The order of the low levels of He₂H³⁺ (isosceles triangle with apex angle 90°, R = 2.5 bohr)

Two electrons move in the continuum around fixed nuclei: He(1) and He(2) are each a distance R from H, at an angle of 90°, where R = 2.5. In atomic units Ĥ = h₁ + h₂ + 1/r₁₂, with h = −∇²/2 − 2/r_He(1) − 1/r_H − 2/r_He(2). Energies omit the nuclear repulsion, 2·2/2.5 + 4/3.536 ≈ 2.731. The point group is C2v, with He(1) at (0, 1.77, −0.35), H at (0, 0, 1.41) and He(2) at (0, −1.77, −0.35). Levels are numbered 1¹A₁, 2¹A₁, … in each sector. How much of their order can be proved?

Bounds are rounded outwards (lower ones down, upper ones up). Gaps come from the printed numbers.

The states of h below −0.79 are counted by the eigenvalues above 1 of its Birman–Schwinger kernel. Expanding that in 1518 Sturmians, with a bound on the rest, shows that eigenvalue number 18 is at most 0.978, so there are only 17: 8×a₁ + 4×b₂ + 4×b₁ + a₂. Gaussian orbitals |i⟩ approximate those, and 3×b₂ + a₂ + 3×a₁ + b₁ more allow for correlation. Bounds on their residuals prove h ≥ Σ eᵢ|i⟩⟨i| − 0.79(1 − P), where P projects on all 25. These are the main ones used below, with their radius about the centre of charge, their mean inverse distance from each kind of centre (which shows where they sit) and their e:

orbital | √⟨r²⟩ | ⟨1/r_He(1)⟩ | ⟨1/r_H⟩ | e
1a₁ | 1.89 | 1.10 | 0.43 | −3.0068
1b₂ | 1.95 | 1.16 | 0.41 | −2.9569
2a₁ | 1.77 | 0.51 | 1.10 | −2.0245
3a₁ | 2.15 | 0.51 | 0.44 | −1.5434
1b₁ | 2.3 | 0.43 | 0.44 | −1.5061
2b₂ | 2.6 | 0.45 | 0.49 | −1.3217
4a₁ | 3.2 | 0.39 | 0.34 | −1.2434

Without repulsion a configuration has its bare energy, the sum of its e. A state with an electron outside P is only known to lie above −3.0068 − 0.79 = −3.7968, a ceiling on every bound from these orbitals. Bazley's projection restores part of the repulsion: by Cauchy–Schwarz, 1/r₁₂ is at least the operator that is (Q r₁₂ Q)⁻¹ on a set Q of configurations and 0 elsewhere, so that replacement lowers every level. Here Q holds all 625 products, and the true Ĥ in the same space gives upper bounds (23 s). Each gap is relative to the level's distance below the one-electron ion at −3.006.

level | leading configuration (uncertified) | its bare energy | lower | upper | gap
1¹A₁ | (1a₁)² 56% | −3.0068 − 3.0068 = −6.0136 | −5.672 | −5.668 | 0.15%
1³B₂ | 1a₁ 1b₂ over 99% | −3.0068 − 2.9569 = −5.9637 | −5.669 | −5.665 | 0.15%
1¹B₂ | 1a₁ 1b₂ 83% | −3.0068 − 2.9569 = −5.9637 | −4.991 | −4.913 | 4.1%
2¹A₁ | (1b₂)² 45% | −2.9569 − 2.9569 = −5.9138 | −4.986 | −4.910 | 4.0%
1³A₁ | 1a₁ 2a₁ 98% | −3.0068 − 2.0245 = −5.0313 | −4.626 | −4.616 | 0.62%
2³B₂ | 1b₂ 2a₁ 98% | −2.9569 − 2.0245 = −4.9814 | −4.580 | −4.570 | 0.64%
3¹A₁ | 1a₁ 2a₁ 78% | −3.0068 − 2.0245 = −5.0313 | −4.546 | −4.501 | 3.0%
2¹B₂ | 1b₂ 2a₁ 79% | −2.9569 − 2.0245 = −4.9814 | −4.515 | −4.475 | 2.7%
1³B₁ | 1a₁ 1b₁ 90% | −3.0068 − 1.5061 = −4.5129 | −4.154 | −4.147 | 0.61%
2³A₁ | 1a₁ 3a₁ 90% | −3.0068 − 1.5434 = −4.5502 | −4.153 | −4.143 | 0.88%
1¹B₁ | 1a₁ 1b₁ 86% | −3.0068 − 1.5061 = −4.5129 | −4.135 | −4.126 | 0.80%
1¹A₂ | 1b₂ 1b₁ 80% | −2.9569 − 1.5061 = −4.4630 | −4.112 | −4.105 | 0.64%
1³A₂ | 1b₂ 1b₁ 85% | −2.9569 − 1.5061 = −4.4630 | −4.109 | −4.102 | 0.64%
3³B₂ | 1b₂ 3a₁ 84% | −2.9569 − 1.5434 = −4.5003 | −4.106 | −4.096 | 0.92%
4¹A₁ | 1a₁ 3a₁ 81% | −3.0068 − 1.5434 = −4.5502 | −4.105 | −4.079 | 2.4%
3¹B₂ | 1b₂ 3a₁ 73% | −2.9569 − 1.5434 = −4.5003 | −4.080 | −4.057 | 2.2%
3³A₁ | 1a₁ 4a₁ 74% | −3.0068 − 1.2434 = −4.2502 | −3.972 | −3.963 | 0.94%
4³B₂ | 1a₁ 2b₂ 49% | −3.0068 − 1.3217 = −4.3285 | −3.964 | −3.950 | 1.5%
5¹A₁ | 1a₁ 4a₁ 68% | −3.0068 − 1.2434 = −4.2502 | −3.963 | −3.953 | 1.1%
4¹B₂ | 1b₂ 4a₁ 51% | −2.9569 − 1.2434 = −4.2003 | −3.951 | −3.944 | 0.75%

The same calculation puts every other level at −3.941 or above, so exactly 11·1 + 9·3 = 38 states lie lower, counting each level's spin and spatial degeneracy. The proved order is {1¹A₁, 1³B₂} < {1¹B₂, 2¹A₁} < 1³A₁ < 2³B₂ < {3¹A₁, 2¹B₂} < {1³B₁, 2³A₁} < 1¹B₁ < {1¹A₂, 1³A₂, 3³B₂, 4¹A₁, 3¹B₂} < {3³A₁, 4³B₂, 5¹A₁, 4¹B₂}, with chains of overlapping enclosures in braces. Within braces, 1¹A₂, 1³A₂ and 3³B₂ lie below 3¹B₂; 3³A₁ and 5¹A₁ lie below 4¹B₂. Repulsion puts 2³B₂ below 3¹A₁, although 1b₂ 2a₁ starts 0.0499 above 1a₁ 2a₁.

Separate Temple–Lehmann bounds with correlated Gaussians narrow 1¹A₁ to [−5.66898977, −5.66898210], 1³B₂ to [−5.6656229, −5.6656111] and 1¹B₂ to [−4.9225099, −4.9224557]. That sharpens the order to 1¹A₁ < 1³B₂ < {2¹A₁, 1¹B₂} < 1³A₁ < 2³B₂ < {3¹A₁, 2¹B₂} < {1³B₁, 2³A₁} < 1¹B₁ < {1¹A₂, 1³A₂, 3³B₂, 4¹A₁, 3¹B₂} < {3³A₁, 4³B₂, 5¹A₁, 4¹B₂}. Within braces, 1¹A₂, 1³A₂ and 3³B₂ lie below 3¹B₂; 3³A₁ and 5¹A₁ lie below 4¹B₂.

Where one configuration makes up at least half of both a triplet and a singlet of the same symmetry, the best of these enclosures test Hund's rule. The means are those of the pure configuration in each spin:

configuration | levels | ⟨r₁₂⟩ | ⟨1/r₁₂⟩ | singlet − triplet | lower level
1a₁ 1b₂ | 1³B₂, 1¹B₂ | 3.51, 1.12 | 0.299, 1.23 | [0.7431012, 0.7431672] | triplet
1a₁ 2a₁ | 1³A₁, 3¹A₁ | 2.61, 2.46 | 0.431, 0.535 | [0.070, 0.125] | triplet
1b₂ 2a₁ | 2³B₂, 2¹B₂ | 2.67, 2.52 | 0.426, 0.510 | [0.055, 0.105] | triplet
1a₁ 1b₁ | 1³B₁, 1¹B₁ | 2.87, 2.73 | 0.409, 0.464 | [0.012, 0.028] | triplet
1a₁ 3a₁ | 2³A₁, 4¹A₁ | 2.66, 2.53 | 0.445, 0.531 | [0.038, 0.074] | triplet
1b₂ 1b₁ | 1³A₂, 1¹A₂ | 2.85, 2.82 | 0.413, 0.448 | [−0.010, 0.004] | undecided
1b₂ 3a₁ | 3³B₂, 3¹B₂ | 2.69, 2.57 | 0.448, 0.512 | [0.016, 0.049] | triplet
1a₁ 4a₁ | 3³A₁, 5¹A₁ | 3.47, 3.42 | 0.349, 0.396 | [0.000, 0.019] | undecided